How low can the lattice energy of rigid-ion Cs₄Cl₂S be, over all crystal structures?

Ions are modelled as classical hard spheres with central point charges: Cs⁺ of radius 1.7 Å, Cl⁻ of radius 1.8 Å and S²⁻ of radius 1.85 Å. Two ions that don't overlap have the energy Z_i Z_j/r, with r in Å, so the unit is e²/(4πε₀ Å), about 14.4 eV. The radii only define a model, which needn't reproduce a real compound. Bound E₀, the infimum of the Ewald energy per formula unit over all periodic arrangements with the composition Cs₄Cl₂S, at any density and with any cell.

Bounds are rounded outwards (lower ones down, upper ones up), and the separate crystals' energies up. Gaps come from the printed bounds, as does the final percentage saved, which is rounded up.

Onsager spreads each charge over its ion's surface. By Newton's theorem no pair energy changes, and the total with the self-energies Z²/(2R) is a nonnegative field energy. So E₀ ≥ −(4/1.7 + 2/1.8 + 4/1.85)/2 ≈ −(2.3529 + 1.1111 + 2.1622)/2 ≥ −2.814. Shells of like sign may overlap, since that only lowers their repulsion. So the cations' shells can grow by δ if the anions' shrink by δ. The best δ solves 4/(1.7 + δ)² = 2/(1.8 − δ)² + 4/(1.85 − δ)², and δ = −0.11 gives E₀ ≥ −(4/1.59 + 2/1.91 + 4/1.96)/2 ≈ −(2.5157 + 1.0471 + 2.0408)/2 ≥ −2.802.

The contact distances are Cs–Cs 3.4, Cs–Cl 3.5, Cs–S 3.55, Cl–Cl 3.6, Cl–S 3.65, S–S 3.7, and the radius ratios are 0.94 and 0.92. Each structure type (or its antitype) below has its free parameters tuned within a range and is shrunk until ions touch. Only the nearest shells are listed.
type | Cl around Cs | S around Cs | touching, to 0.5% | volume (Å³) | E, at most
spinel | 3 at 3.50, 1 at 6.04 | 1 at 3.56, 3 at 6.20 | Cs–Cl, Cs–S | 403 | −2.2345
K₂NiF₄ (c/a = 2.8) | 0.5 at 3.50, 2 at 4.57 | 1.5 at 3.55–3.56, 4 at 7.94 | Cs–Cl, Cs–S | 501 | −2.1762
The first is Fd-3m (origin choice 1) with a = 14.78, S at (0, 0, 0), Cl at (5/8, 5/8, 5/8), Cs at (0.389, 0.389, 0.389). Separate crystals, 2 CsCl (CsCl type, −0.50362 each) + Cs₂S (fluorite type, −1.41937), give −2.4266, which is lower.
The spinel type lies 0.5675 above the better smearing bound. No shells overlap in it, so all of that is field energy.

More generally, replace each pair energy by a smooth h_ij(r) that is no larger beyond contact. If the matrix of Fourier transforms ĥ_ij(k) is positive semidefinite, the sum of h over all pairs and self-pairs is a sum of squares over k, so E₀ ≥ −[4h_CsCs(0) + 2h_ClCl(0) + h_SS(0)]/2. A semidefinite program takes h_ij as a Gaussian-smoothed pair energy plus a polynomial in r² times a Gaussian, and interval arithmetic verifies it. Its dual is the relaxed optimum, a set of neighbour shells (uncertified, and counted only above 0.02 neighbours) that no crystal need have. Gaps are relative to the best lattice energy found.
method | Cl touching Cs | S touching Cs | h_CsCs(0), h_ClCl(0), h_SS(0) | lower bound | gap | seconds (per Gaussian width)
ionic radii | – | – | 0.5882, 0.5556, 2.1622 | −2.814 | 16% | –
shifted radii | – | – | 0.6289, 0.5236, 2.0408 | −2.802 | 15% | –
degree 3 | 3.59 | 3.42 | 0.559, 0.491, 1.908 | −2.563 | 5.6% | 0.8
degree 7 | 3.1 | 3.03 | 0.5560, 0.4731, 1.8439 | −2.5071 | 3.3% | 1.1
degree 15 | 3.07 | 3 | 0.55492, 0.47202, 1.84042 | −2.5021 | 3.1% | 2.1
degree 23 | 3.07 | 3 | 0.5550, 0.4719, 1.8400 | −2.5019 | 3.1% | 5.2
So −2.5019 ≤ E₀ ≤ −2.4266.

nearest shells | relaxed optimum | spinel type
Cs around Cs | 9.49 at 4.19, 17.4 at 6.39 | 3 at 4.64, 6 at 5.24
Cl around Cs | 3.07 at 3.50, 8.6 at 6.70 | 3 at 3.50, 1 at 6.04
S around Cs | 3 at 3.55, 8.39 at 6.76 | 1 at 3.56, 3 at 6.20
Cl around Cl | 1.9 at 4.90, 4.13 at 6.96 | 6 at 5.23, 12 at 9.05
S around Cl | 4.79 at 4.96, 2.59 at 7.02 | 6 at 6.13, 8 at 9.60
S around S | 6.32 at 5.03, 6.46 at 7.09 | 4 at 6.40, 12 at 10.45
Without the hard cores between like charges, the gap grows by less than a hundredth of itself.

So forming Cs₄Cl₂S from the separate crystals above can save at most 3.2% of their lattice energy.